Ising model on the checkerboard lattice: how to share the energy among clusters

The infinite checkerboard lattice consists of the integer points (x, y) with x + y odd, with metric R² = x² + y². Only symmetries that also keep the grid of points with x and y both even count. Each site has a spin σ = ±1, and H = Σ J σᵢσⱼ, counting each pair once, with couplings labelled by symmetry class.

class | R² | example | pairs per site
1 | 2 | (1,0) to (0,1) | 2
2 | 4 | (−1,0) to (1,0) | 1
3 | 8 | (−1,0) to (1,2) | 2

Bound the ground-state energy per site, E₀, for (J₁, J₂, J₃) = (3, 2, 1), (3, 1, 1) and (3, −2, 2).

With spatial averages C = ⟨σᵢσⱼ⟩, the energy per site is E = 2J₁C₁ + J₂C₂ + 2J₃C₃. If a cluster's energy ε averages to E over its symmetry images, then E₀ ≥ min ε. Equal shares divide each coefficient by the number of such terms in the cluster. Optimized shares, from a linear program, move weight between terms that are congruent under the lattice's symmetries. Consistent marginals also allow differences of congruent products that are not in H, which average to zero too. Every bound is checked exactly on all states. The clusters need not be nested, and a site's letter also stands for its value.

sites | cluster | terms in C₁, C₂, C₃ | states up to symmetry
5 | a (0,−1), b (2,−1), c (1,0), d (0,1), e (2,1) | 4, 2, 2 | 14
8 | a (0,−1), b (−1,0), c (1,0), d (0,1), e (2,1), f (1,2), g (3,2), k (2,3) | 10, 4, 4 | 76
9 | a (1,−2), b (0,−1), c (2,−1), d (−1,0), e (1,0), f (3,0), g (0,1), k (2,1), l (1,2) | 12, 4, 6 | 168
12 | a (0,−1), b (2,−1), c (−1,0), d (1,0), e (3,0), f (0,1), g (2,1), k (−1,2), l (1,2), m (3,2), o (0,3), p (2,3) | 16, 8, 8 | 570

The 5-site cluster can be checked by hand. The table below lists its states up to symmetry and a flip of all spins, with their sums of the terms in C₁, C₂, C₃, and their energies.
For (3, 2, 1), equal shares for (C₁, C₂, C₃) are (3/2, 1, 1), which gives ε₁ ≥ −4.
For (3, 1, 1), equal shares are (3/2, 1/2, 1), which gives ε₂ ≥ −3.
For (3, −2, 2), equal shares are (3/2, −1, 2), which gives ε₃ ≥ −6.

abcde | sums of its terms | 2ε₁ | 2ε₂ | 2ε₃
+++++ | 4, 2, 2 | 20 | 18 | 16
++++− | 2, 0, 0 | 6 | 6 | 6
+++−− | 0, −2, −2 | −8 | −6 | −4
++−++ | −4, 2, 2 | −4 | −6 | −8
++−+− | −2, 0, 0 | −6 | −6 | −6
+−++− | 0, 2, −2 | 0 | −2 | −12
+−+−+ | 0, −2, 2 | 0 | 2 | 12

For (3, 2, 1), take σ = −1 only at (1,0), (0,1), (2,1), (1,2), with periods (4,0), (0,4) (8-site 2×2 cell). Its moments (C₁, C₂, C₃) are (0, −1, −1), so E₀ ≤ −4. The table gives a lowest state of each cluster under equal shares, and its lower bounds. Gaps, in brackets, are relative to the ordering energy (a uniformly random configuration’s energy minus this one’s), 4. Consistent marginals gain nothing over optimized shares on these clusters. An entry “same” repeats the bound to its left.

sites | lowest state | equal | optimized
5 | +++−− | −4 | same
8 | +−+−−+−+ | −26/5 (30%) | −4
9 | +−−+−+++− | −14/3 (17%) | −4
12 | +++−+−−+−+++ | −4 | same

So E₀ = −4. On 8 sites equal shares pick +−+−−+−+, which, averaged over the cluster's symmetries, gives ⟨ac⟩ = 1 but ⟨ab⟩ = −1, although these are congruent.

For (3, 1, 1), take σ = −1 only where x ≡ 0 mod 2 (2-site cell). Its moments are (−1, 1, 1), so E₀ ≤ −3. Gaps, in brackets, are relative to the ordering energy, 3. Consistent marginals gain nothing over optimized shares on these clusters.

sites | lowest state | equal | optimized
5 | +++−− | −3 | same
8 | +−−+−++− | −23/5 (53%) | −3
9 | +−−+−+++− | −11/3 (22%) | −3
12 | ++−−−+++++−− | −7/2 (17%) | −3

So E₀ = −3. On 8 sites equal shares pick +−−+−++−, which gives ⟨ce⟩ = 1 but ⟨ab⟩ = −1.

For (3, −2, 2), take σ = −1 only at (1,0), (3,0), (0,1), (0,3), with periods (4,0), (0,4) (8-site 2×2 cell). Its moments are (0, 1, −1), so E₀ ≤ −6. Gaps, in brackets, are relative to the ordering energy, 6. Consistent marginals gain nothing over optimized shares on these clusters.

sites | lowest state | equal | optimized
5 | +−++− | −6 | same
8 | +−−+−++− | −48/5 (60%) | −6
9 | ++−−−−+−+ | −6 | same
12 | ++−−−+++++−− | −6 | same

So E₀ = −6.

The linear programs for the two largest clusters took 0.07 s on 9 sites and 0.2 s on 12 sites.